The spectral gap from a supersymmetric partner

(a) On the line let W = x³/4 + x/4 − 3/2 and H₋ = −d²/dx² + W² − W′. Its gap Δ is the slowest relaxation rate of the diffusion dX = −2W(X)dt + √2·dB. Bound Δ.
(b) As in (a), with W = x³/4 + x/2 − 3/2.
(c) As in (a), with W = x³/4 + x − 3/2.

Bounds are rounded outwards (lower ones down, upper ones up). Percentages come from the rounded numbers as printed.

(a) With Q = d/dx + W, H₋ = Q†Q annihilates the normalizable exp(−∫W). QQ† has the same spectrum without that zero, so Δ is the lowest level of H = QQ† = −d²/dx² + V, with V = W² + W′. Here V = x⁶/16 + x⁴/8 − 3x³/4 + 13x²/16 − 3x/4 + 5/2.

As H = H₋ + 2W′ and
  2W′ − 1/2 = 3x²/2 ≥ 0
the Bakry–Émery bound is Δ ≥ 1/2 = 0.5.

For real w(x), integrating ‖ψ′ + wψ‖² by parts gives H = A†A + U, with A = d/dx + w and U = V + w′ − w². As A†A ≥ 0, Δ ≥ inf U, and a number lies under U if the difference can be written with no negative term.

With w = ax², U = x⁶/16 + (1/8 − a²)x⁴ − 3x³/4 + 13x²/16 + (2a − 3/4)x + 5/2, and inf U is largest near a = 0.342. For w = x²/3,
  w′ = 2x/3 and w² = x⁴/9
  U = x⁶/16 + x⁴/72 − 3x³/4 + 13x²/16 − x/12 + 5/2
  U − 61/25 = (25/864)(x − 36/25)² + (1/16)x²(x² − 2)² + (19/72)x²(x − 27/19)² + 11x²/16416 ≥ 0
so Δ ≥ 61/25 = 2.44.

No orthogonality is needed for an upper bound on the partner. Take ψ = φ = e^(−5(x − 1/2)²/8), so that ψ′/φ = 5/8 − 5x/4. Averaging over the normalized φ², x is Gaussian with mean 1/2 and variance 2/5, so ⟨x⟩ = 1/2, ⟨x²⟩ = 13/20, ⟨x³⟩ = 29/40, ⟨x⁴⟩ = 457/400 and ⟨x⁶⟩ = 5041/1600. Then
  kinetic = ⟨25x²/16 − 25x/16 + 25/64⟩ = 65/64 − 25/32 + 25/64 = 5/8
  potential = ⟨x⁶/16 + x⁴/8 − 3x³/4 + 13x²/16 − 3x/4 + 5/2⟩ = 5041/25600 + 457/3200 − 87/160 + 169/320 − 3/8 + 5/2 = 62697/25600
and Δ ≤ 5/8 + 62697/25600 = 78697/25600 < 3.08.

So 2.44 ≤ Δ ≤ 3.08, a gap of 21% of Δ itself. Numerically (uncertified) Δ ≈ 2.996. On the same scale the lower bounds 0.50 and 2.44 miss it by 83% and 19%, and the upper by 2.8%.

(b) Here V = x⁶/16 + x⁴/4 − 3x³/4 + x² − 3x/2 + 11/4.

As H = H₋ + 2W′ and
  2W′ − 1 = 3x²/2 ≥ 0
the Bakry–Émery bound is Δ ≥ 1.

With w = ax², U = x⁶/16 + (1/4 − a²)x⁴ − 3x³/4 + x² + (2a − 3/2)x + 11/4, and inf U is largest near a = 0.452. For w = x²/2,
  w′ = x and w² = x⁴/4
  U = x⁶/16 − 3x³/4 + x² − x/2 + 11/4
  U − 12/5 = x⁶/16 − 3x³/4 + x² − x/2 + 7/20 = (5/28)(x − 7/5)² + x²(x − 3/2)²[(1/16)(x + 3/2)² + 81/736] + (63/368)x²(x − 103/84)² ≥ 0
so Δ ≥ 12/5 = 2.4.

With w = bx + a, U = x⁶/16 + x⁴/4 − 3x³/4 + (1 − b²)x² − (2ab + 3/2)x − a² + b + 11/4, and inf U is largest near a = −0.951 and b = 1.03. For w = 17x/16 − 15/16,
  w′ = 17/16 and w² = 289x²/256 − 255x/128 + 225/256
  U = x⁶/16 + x⁴/4 − 3x³/4 − 33x²/256 + 63x/128 + 751/256
  U − 43/16 = (x + 1/2)²[(x − 4/3)²[(1/16)(x + 5/6)² + 26405/64224] + (289/32112)(x − 49/204)²] + (5/256)(x − 3/2)² ≥ 0
so Δ ≥ 43/16 > 2.687.

Take ψ = (1 − 3x/10)φ with φ = e^(−5(x − 1)²/8), so that ψ′/φ = 3x²/8 − 13x/8 + 19/20. Averaging over the normalized φ², x is Gaussian with mean 1 and variance 2/5, so ⟨x⟩ = 1, ⟨x²⟩ = 7/5, ⟨x³⟩ = 11/5, ⟨x⁴⟩ = 97/25, ⟨x⁵⟩ = 37/5, ⟨x⁶⟩ = 379/25, ⟨x⁷⟩ = 823/25 and ⟨x⁸⟩ = 9421/125. Then
  norm = ⟨9x²/100 − 3x/5 + 1⟩ = 63/500 − 3/5 + 1 = 263/500
  kinetic = ⟨9x⁴/64 − 39x³/32 + 1073x²/320 − 247x/80 + 361/400⟩ = 873/1600 − 429/160 + 7511/1600 − 247/80 + 361/400 = 299/800
  potential = ⟨9x⁸/1600 − 3x⁷/80 + 17x⁶/200 − 87x⁵/400 + 79x⁴/100 − 297x³/200 + 859x²/400 − 63x/20 + 11/4⟩ = 84789/200000 − 2469/2000 + 6443/5000 − 3219/2000 + 7663/2500 − 3267/1000 + 6013/2000 − 63/20 + 11/4 = 254649/200000
and Δ ≤ (299/800 + 254649/200000)/(263/500) < 3.132.

So 2.687 ≤ Δ ≤ 3.132, a gap of 14% of Δ itself. Numerically (uncertified) Δ ≈ 3.1064. On the same scale the lower bounds 1.000, 2.400 and 2.687 miss it by 68%, 23% and 14%, and the upper by 0.82%.

(c) Here V = x⁶/16 + x⁴/2 − 3x³/4 + 7x²/4 − 3x + 13/4.

As H = H₋ + 2W′ and
  2W′ − 2 = 3x²/2 ≥ 0
the Bakry–Émery bound is Δ ≥ 2.

With w = ax², U = x⁶/16 + (1/2 − a²)x⁴ − 3x³/4 + 7x²/4 + (2a − 3)x + 13/4, and inf U is largest near a = 0.734. For w = 2x²/3,
  w′ = 4x/3 and w² = 4x⁴/9
  U = x⁶/16 + x⁴/18 − 3x³/4 + 7x²/4 − 5x/3 + 13/4
  U − 8/3 = (x − 1)²[(1/16)x²(x + 1)² + (13/72)(x − 14/13)² + 667/2340] + (169/720)(x − 8/13)² ≥ 0
so Δ ≥ 8/3 > 2.666.

With w = bx + a, U = x⁶/16 + x⁴/2 − 3x³/4 + (7/4 − b²)x² − (2ab + 3)x − a² + b + 13/4, and inf U is largest near a = −1.17 and b = 1.46. For w = 11x/8 − 19/16,
  w′ = 11/8 and w² = 121x²/64 − 209x/64 + 361/256
  U = x⁶/16 + x⁴/2 − 3x³/4 − 9x²/64 + 17x/64 + 823/256
  U − 31/10 = (x − 1)²[(1/16)x²(x + 1)² + (5/8)(x + 2/5)² + 79/5360] + (245/4288)(x − 3/70)² ≥ 0
so Δ ≥ 31/10 = 3.1.

Take ψ = (1 − x/3)φ with φ = e^(−3(x − 1)²/4), so that ψ′/φ = x²/2 − 2x + 7/6. Averaging over the normalized φ², x is Gaussian with mean 1 and variance 1/3, so ⟨x⟩ = 1, ⟨x²⟩ = 4/3, ⟨x³⟩ = 2, ⟨x⁴⟩ = 10/3, ⟨x⁵⟩ = 6, ⟨x⁶⟩ = 104/9, ⟨x⁷⟩ = 212/9 and ⟨x⁸⟩ = 1364/27. Then
  norm = ⟨x²/9 − 2x/3 + 1⟩ = 4/27 − 2/3 + 1 = 13/27
  kinetic = ⟨x⁴/4 − 2x³ + 31x²/6 − 14x/3 + 49/36⟩ = 5/6 − 4 + 62/9 − 14/3 + 49/36 = 5/12
  potential = ⟨x⁸/144 − x⁷/24 + 17x⁶/144 − 5x⁵/12 + 43x⁴/36 − 9x³/4 + 37x²/9 − 31x/6 + 13/4⟩ = 341/972 − 53/54 + 221/162 − 5/2 + 215/54 − 9/2 + 148/27 − 31/6 + 13/4 = 311/243
and Δ ≤ (5/12 + 311/243)/(13/27) = 1649/468 < 3.524.

So 3.100 ≤ Δ ≤ 3.524, a gap of 12% of Δ itself. Numerically (uncertified) Δ ≈ 3.5046. On the same scale the lower bounds 2.000, 2.666 and 3.100 miss it by 43%, 24% and 12%, and the upper by 0.55%.